Error bounds on the Se–H midpoint density in hydrogen selenide

Hydrogen selenide, H₂Se, lies in the yz plane, with z pointing from Se along the bisector of its two equal bonds. It has Se–H = 1.48 Å and ∠HSeH = 91°. Ĥ is the Coulomb Hamiltonian of 8 electrons (28 more are frozen) in 6 orbitals: 8a₁² 4b₂² 9a₁² 4b₁² of Hartree–Fock (RHF) in cc-pVDZ, and the 2 virtual combinations closest to the STO-3G space. Its rounded integrals define a finite-basis problem, not the continuum one. Energies are in mEh, with totals counted from E(RHF) = −2400.971 Eh. The Fock levels are 8a₁ −925 (77% on Se), 4b₂ −547 (53% on H), 9a₁ −474 (76% on Se), 4b₁ −356 (100% on Se), 5b₂ 288 (52% on Se) and 10a₁ 380 (54% on H). Percentages are uncertified weights of orbitals on sets of like atoms and, below, of vectors in excitations i → a of the RHF determinant (only the largest are listed).

ψ is the lowest of 37 ¹A₁ states (in C₂v), and A is the Se–H midpoint density, the density of all electrons halfway between those nuclei, averaged over the 2 such bonds (in a₀⁻³). Operators are projected on these states. Atomic orbitals are the valence STO-3G functions, projected on the active orbitals and Löwdin-orthogonalized. Enclose ⟨A⟩ in ψ from the means E, a and standard deviations σ, Δ of Ĥ, A in trial states φ: Ritz vectors in the Hartree–Fock determinant's Krylov spaces. A sharp floor under the second level may be used. Bounds are rounded outwards. Widths are taken from the printed bounds; other table entries, intermediate steps and diagnostics use unrounded values.

As an exception, ratios quoted in the text come from the printed numbers. Bounds on sin θ and the margin after ± are rounded up, and the worst-case cos θ down.

The one-electron matrix of A has the rounded eigenvalues 0 (×4), 0.0368, 0.0622, and the frozen electrons add 0.0495. Filling the unrounded ones from either end with 4 pairs gives A₋ = 0.049 ≤ A ≤ A₊ = 0.248. Shell by shell, RHF gives 0.04955 (frozen electrons) + 2×0.03416 (8a₁) + 2×0.02752 (4b₂) + 2×0.00785 (9a₁) ≈ 0.1886. The determinant's Δ² = 2×0.0262² (8a₁ → 10a₁) + 2×0.0160² (4b₂ → 5b₂) + 2×0.0126² (9a₁ → 10a₁) ≈ 0.047², and its σ² = 203² is 26% 4b₂ 9a₁ → 5b₂ 10a₁, 18% 4b₂² → 5b₂² and 10% 4b₂² → 10a₁². The second ¹A₁ level (50% 9a₁ → 10a₁), rounded down, is β = 479. A verified Cholesky factorization of Ĥ − β plus a rank-one term proves that only ψ lies below it (this step needs the whole matrix, and is not timed below).

Write ψ = φ cos θ + χ sin θ, with χ ⊥ φ. Any admixture of levels above β adds to the spread of φ's energy, so (Temple, Eckart) tan θ ≤ σ/(β − E), which for Krylov 2 is 64.54/(479 + 32.1): at worst, sin θ = 0.1253 and cos θ = 0.9921. If B ⪰ 0 has mean b in φ, Cauchy–Schwarz gives ⟨B⟩ ≥ ⟨ψ|B|φ⟩²/b ≥ (b cos θ − Δ sin θ)²/b for a positive bracket (Weinhold). Here a = 0.1880 and Δ = 0.04243. For B = A − 0.049 the bracket is 0.1390×0.9921 − 0.04243×0.1253 = 0.1326, so ⟨A⟩ ≥ 0.049 + 0.1326²/0.1390 ≈ 0.175. For B = 0.248 − A the bracket is 0.0600×0.9921 − 0.04243×0.1253 = 0.0542, so ⟨A⟩ ≤ 0.248 − 0.0542²/0.0600 ≈ 0.200. Without Δ, the bound a ± (A₊ − A₋) sin θ = 0.1880 ± 0.0250 is 2.0 times as wide.

The same steps for each trial state, with the milliseconds taken to find it, give:
φ | dimension | ms | E | σ | a | Δ | sin θ ≤ | lower | upper
RHF | 1 | <0.1 | 0.0 | 203 | 0.1886 | 0.0470 | 0.390 | 0.136 | 0.226
Krylov 2 | 2 | <0.1 | −32.1 | 64.5 | 0.1880 | 0.0424 | 0.126 | 0.175 | 0.200
Krylov 4 | 4 | 0.1 | −34.6 | 8.46 | 0.1879 | 0.0427 | 0.0165 | 0.1864 | 0.1894
Krylov 6 | 6 | 0.2 | −34.7 | 1.79 | 0.18796 | 0.0428 | 0.00349 | 0.18766 | 0.18826
Krylov 8 | 8 | 0.2 | −34.7 | 0.279 | 0.187920 | 0.0428 | 0.000544 | 0.187873 | 0.187967
Krylov 12 | 12 | 0.3 | −34.7 | 0.00581 | 0.1879232 | 0.0428 | 1.14×10⁻⁵ | 0.1879222 | 0.1879243

The RHF value, 0.18860099, is first excluded by Krylov 6, and Krylov 12 proves that correlation in this space lowers ⟨A⟩ by 0.0006766 to 0.0006788 a₀⁻³. The width at Krylov 12 is 0.31% of 0.000678, the distance from RHF's 0.188601 to the uncertified true 0.187923.

Diagonalization (uncertified) gives E₀ = −34.69 and ⟨A⟩ = 0.1879234, and locates the slack. For some of the trial states, the table compares the bound on sin θ that an exact E₀ would allow with the true value, and then shows what the error χ is made of and how much it changes ⟨A⟩:
φ | E − E₀ | Eckart's √((E − E₀)/(β − E₀)) | true sin θ | χ | unsigned cosine of χ and (A − a)φ | linear term, sin 2θ ⟨χ, Aφ⟩ | ⟨A⟩ − a
Krylov 2 | 2.6 | 0.071 | 0.045 | 75% doubles | 0.023 | −8.8×10⁻⁵ | −0.00010
Krylov 4 | 0.070 | 0.012 | 0.0099 | 76% singles | 0.0014 | −1.2×10⁻⁶ | −1.6×10⁻⁷
Krylov 6 | 0.0026 | 0.0023 | 0.0017 | 77% singles | 0.25 | −3.7×10⁻⁵ | −3.7×10⁻⁵
Krylov 8 | 6.3×10⁻⁵ | 0.00036 | 0.00027 | 69% singles | 0.16 | 3.8×10⁻⁶ | 3.8×10⁻⁶

At Krylov 4, the bound on sin θ is 1.7 times the truth: it allows for an error only 514 above E₀, while the root-mean-square excitation is 851.

With Krylov 12's sin θ ≤ 1.14×10⁻⁵, other observables are bounded too:
observable | range | RHF | a | Δ | lower | upper
inverse-distance sum at H, Σ1/r over the active electrons, with r measured from the H nucleus, averaged over the 2 such atoms (in a₀⁻¹) | [2.71, 4.56] | 3.3991 | 3.406952 | 0.317 | 3.406944 | 3.406960
double occupancy of H, n↑n↓ in its atomic 1s orbital, averaged over the 2 such atoms | [0, 1] | 0.2425 | 0.190531 | 0.275 | 0.190524 | 0.190538

Varying Se–H, with new orbitals, Krylov 12 gives:
Se–H | β − E | σ | sin θ ≤ | range | a | Δ | lower | upper
1.30 Å | 634 | 0.00397 | 6.27×10⁻⁶ | [0.132, 0.334] | 0.2737255 | 0.0451 | 0.2737249 | 0.2737262
1.48 Å | 514 | 0.00581 | 1.14×10⁻⁵ | [0.049, 0.248] | 0.1879232 | 0.0428 | 0.1879222 | 0.1879243
1.70 Å | 393 | 0.0118 | 3.01×10⁻⁵ | [0.015, 0.182] | 0.1324154 | 0.0337 | 0.1324134 | 0.1324175
2.00 Å | 272 | 0.0544 | 0.000201 | [0.003, 0.116] | 0.083622 | 0.0213 | 0.083613 | 0.083631
2.40 Å | 165 | 0.121 | 0.000731 | [0.0002, 0.0607] | 0.043901 | 0.0107 | 0.043884 | 0.043917

So ⟨A⟩ falls at each step from 1.30 Å to 2.40 Å.